The hyperfine ground state of a trapped electron with 60 nuclei

A spin 1/2, S₁, has H = Σ A S₁·I (model values, MHz) with 6 × ³⁹K (I = 3/2, A = 6), 6 × ²³Na (I = 3/2, A = 4), 24 × ³⁹K (I = 3/2, A = 3) and 24 × ³⁹K (I = 3/2, A = 1). Bound the lowest energy E₀.

Bounds are rounded outwards (lower ones down, upper ones up), term by term in the sums for δ. Errors come from the printed bounds.

E₀ is at least the sum of the minima of H's parts, and for spins a ≤ b a dot product lies between −a(b+1) and ab. Nucleus by nucleus, E₀ ≥ −6×6×(1/2)×(3/2 + 1) − 6×4×(1/2)×(3/2 + 1) − 24×3×(1/2)×(3/2 + 1) − 24×1×(1/2)×(3/2 + 1) = −195.

Call the groups' total spins S₂ to S₅. A star of bonds has no sign problem, so by Perron–Frobenius the ground state has each at its largest size, K = 6×3/2 = 9 for S₂, 6×3/2 = 9 for S₃, 24×3/2 = 36 for S₄ and 24×3/2 = 36 for S₅. Lieb–Mattis gives its total spin, S = |9 + 9 + 36 + 36 − 1/2| = 179/2. The collinear state gives E₀ ≤ −(1/2)×(6×9 + 4×9 + 3×36 + 1×36) = −117, and group by group E₀ ≥ −6×(1/2)×(9 + 1) − 4×(1/2)×(9 + 1) − 3×(1/2)×(36 + 1) − 1×(1/2)×(36 + 1) = −124.

Slice the couplings into nested layers, each with one coupling to a sum of spins S(…):
  2 S₁·S₂ ≥ −2×(1/2)×(9 + 1) = −10
  S₁·S(2,3) ≥ −1×(1/2)×(18 + 1) = −9.5
  2 S₁·S(2,3,4) ≥ −2×(1/2)×(54 + 1) = −55
  S₁·S(2,3,4,5) ≥ −1×(1/2)×(90 + 1) = −45.5
So E₀ ≥ −120.

For spin 1/2 and A > 0 the ground state has every group up and the central spin down, mixed with single flip-flops. Its energy is −ΣAK/2 − δ, where the secular equation reads δ = Σ A²K/(2ΣAK + 2δ − A). Here 2ΣAK = 468 and A²K = 6²×9 = 324, 4²×9 = 144, 3²×36 = 324, 1²×36 = 36. The right side falls with δ, so upper and lower bounds alternate, starting from half the largest A:
  δ ≤ 3 gives δ ≥ 324/468 + 144/470 + 324/471 + 36/473 ≥ 0.692 + 0.306 + 0.687 + 0.076 = 1.761
  δ ≥ 1.761 gives δ ≤ 324/465.522 + 144/467.522 + 324/468.522 + 36/470.522 ≤ 0.696 + 0.309 + 0.692 + 0.077 = 1.774
So E₀ ≥ −(468/4 + 1.774) = −118.774, and E₀ ≤ −118.761.

From above, couple spins of sizes a and b to c (a ⊗ b → c), step by step. In a coupled state Sᵢ acts as gᵢS(X) (projection theorem), with g = 1 at first. Joining X to Y adds the energy G times the product S(X)·S(Y), where G = Σ A gᵢgⱼ over the bonds between them:
  Align S(2,3,4) to 54: g = 1/6 for spin 9 and 2/3 for spin 36.
  S₁ with S(2,3,4), 1/2 ⊗ 54 → 107/2: product (2915.75 − 0.75 − 2970)/2 = −27.5, G = 6×(1/6) + 4×(1/6) + 3×(2/3) = 11/3, energy −605/6; g scales by (0.75 − 27.5)/2915.75 = −1/109 and 110/109.
  S(1,2,3,4) with S₅, 107/2 ⊗ 36 → 179/2: product (8099.75 − 2915.75 − 1332)/2 = 1926, G = 1×(−1/109) = −1/109, energy −1926/109.
So E₀ ≤ −605/6 − 1926/109 < −118.50, with S = 179/2.

Diagonalizing 5 states certifies −118.7720 ≤ E₀ ≤ −118.7719 MHz. Measured from the upper end, and relative to the 1.7719 that it gains below the collinear state, the errors are 4302% for nuclei, 295% for groups, 69% for layers, 0.12% for δ's lower bound on E₀ and 15% for the coupled state. At total Sᶻ = 179/2, ⟨Sᶻ⟩ ≈ −0.492 for S₁, 8.997 for S₂, 8.999 for S₃, 35.997 for S₄ and 36.000 for S₅, which add up to it apart from rounding.